The Neumann gap of a polyomino of 24 squares

· · · · · · A · · · ·
· · · · · B C D E F ·
G H I J K L · M · · ·
N · O · · P Q R S T U
· · · · · · V W · X ·

With ∂ψ/∂n = 0 on the boundary of these 24 unit squares, the continuum −∇² has λ₁ = 0. Bound λ₂. Where is its eigenfunction steepest?

Bounds are rounded outwards (lower ones down, upper ones up). Widths come from the printed bounds.

Let m be the mean of ψ on a square. Over adjacent pairs, Σ(m − m′)² ≤ ∫|∇ψ|², and the variance within the squares is at most ∫|∇ψ|²/π². Adding the variances between and within them gives 1/λ₂ ≤ 1/a + 1/π², where a is the gap of the squares' graph Laplacian.

Dropping MR and VW leaves a tree. Join every pair of squares by its path. By Cauchy–Schwarz, 24/a is at most the largest total length of the paths through one link.

link | smaller side | sizes | each side's summed distances to it | total length
LP | PQRSTUVWX | 9, 15 | 25, 47 | 9×15 + 15×25 + 9×47 = 933
PQ | QRSTUVWX | 8, 16 | 17, 62 | 8×16 + 16×17 + 8×62 = 896
KL | GHIJKNO | 7, 17 | 18, 56 | 7×17 + 17×18 + 7×56 = 817
BL | ABCDEFM | 7, 17 | 15, 59 | 7×17 + 17×15 + 7×59 = 787
JK | GHIJNO | 6, 18 | 12, 73 | 6×18 + 18×12 + 6×73 = 762
QR | RSTUWX | 6, 18 | 10, 79 | 6×18 + 18×10 + 6×79 = 762
BC | ACDEFM | 6, 18 | 9, 76 | 6×18 + 18×9 + 6×76 = 726
IJ | GHINO | 5, 19 | 7, 91 | 5×19 + 19×7 + 5×91 = 683
RS | STUX | 4, 20 | 5, 98 | 4×20 + 20×5 + 4×98 = 572
CD | DEFM | 4, 20 | 4, 95 | 4×20 + 20×4 + 4×95 = 540
HI | GHN | 3, 21 | 3, 111 | 3×21 + 21×3 + 3×111 = 459
ST | TUX | 3, 21 | 2, 118 | 3×21 + 21×2 + 3×118 = 459
GH | GN | 2, 22 | 1, 132 | 2×22 + 22×1 + 2×132 = 330
DE | EF | 2, 22 | 1, 116 | 2×22 + 22×1 + 2×116 = 298
GN | N | 1, 23 | 0, 154 | 23 + 154 = 177
TU | U | 1, 23 | 0, 140 | 23 + 140 = 163
TX | X | 1, 23 | 0, 140 | 23 + 140 = 163
EF | F | 1, 23 | 0, 138 | 23 + 138 = 161
DM | M | 1, 23 | 0, 118 | 23 + 118 = 141
IO | O | 1, 23 | 0, 116 | 23 + 116 = 139
RW | W | 1, 23 | 0, 106 | 23 + 106 = 129
AC | A | 1, 23 | 0, 102 | 23 + 102 = 125
QV | V | 1, 23 | 0, 94 | 23 + 94 = 117

So a ≥ 8/311 and λ₂ ≥ 0.0256. The full Laplacian has the diagonal (1, 2, 3, 3, 2, 1, 2, 2, 3, 2, 2, 3, 2, 1, 1, 2, 3, 4, 2, 3, 1, 2, 2, 1). With 0.0492 taken off it, the pivots are 0.951, 1.95, 1.39, 2.23, 1.50, 0.285, 1.95, 1.44, 2.26, 1.51, 1.29, 1.35, 0.975, 0.169, −0.083, 2.05, 2.46, 2.62, 1.57, 2.31, 0.519, 1.46, 0.430, 0.00086. Only O's is negative, so a > 0.0492 and λ₂ ≥ 0.0489. From above, try a bilinear ψ with these corner values:

  ·   ·   ·   ·   ·   ·  −5  −4   ·   ·   ·   ·
  ·   ·   ·   ·   ·  −2  −4  −5  −7  −8  −8   ·
 23  22  19  14   7   0  −3  −6  −7  −8  −8   ·
 24  23  18  15   7   0  −3  −7  −8 −11 −12 −12
 24  24  17  17   ·  −3  −5  −7  −8 −11 −12 −12
  ·   ·   ·   ·   ·   ·  −6  −7  −7 −12 −12   ·

Summed from A to X, ∫|∇ψ|² = (4 + 52 + 28 + 16 + 6 + 0 + 12 + 100 + 100 + 340 + 294 + 54 + 12 + 4 + 24 + 76 + 64 + 6 + 54 + 6 + 0 + 16 + 4 + 4)/6 = 638/3, ∫ψ² = (730 + 208 + 742 + 1414 + 2028 + 2304 + 19050 + 15178 + 9850 + 4330 + 588 + 108 + 1770 + 20308 + 10110 + 310 + 1120 + 2028 + 3276 + 4764 + 5184 + 1414 + 1894 + 4972)/36 = 28420/9 and ∫ψ = −3/4. Without its mean, ψ gives λ₂ ≤ 0.0674. On triangles of diameter h, Crouzeix–Raviart elements with Liu's correction, and conforming linear ones, give these lower and upper bounds:

h | edges | lower | upper | width/upper | time
1 | 167 | 0.0544 | 0.0669 | 19% | 8 ms
1/2 | 622 | 0.0575 | 0.0627 | 8.3% | 20 ms
1/4 | 2396 | 0.0589 | 0.0611 | 3.6% | 30 ms
1/8 | 9400 | 0.05956 | 0.06039 | 1.4% | 0.3 s (also bounding λ₃ to λ₆)

As the last mesh also gives λ₃ ≥ 0.159, the level is simple. An accurate trial state spends these percentages of its kinetic energy in each square, uncertified:

 ·  ·  ·  ·  ·  · <1  ·  ·  ·  ·
 ·  ·  ·  ·  ·  4  3  1 <1 <1  ·
 1  6 10 22 25  8  ·  1  ·  ·  ·
 1  ·  1  ·  ·  5  4  2  3  1 <1
 ·  ·  ·  ·  ·  ·  1  1  · <1  ·

I, J and K take 57% of it, on 13% of the area.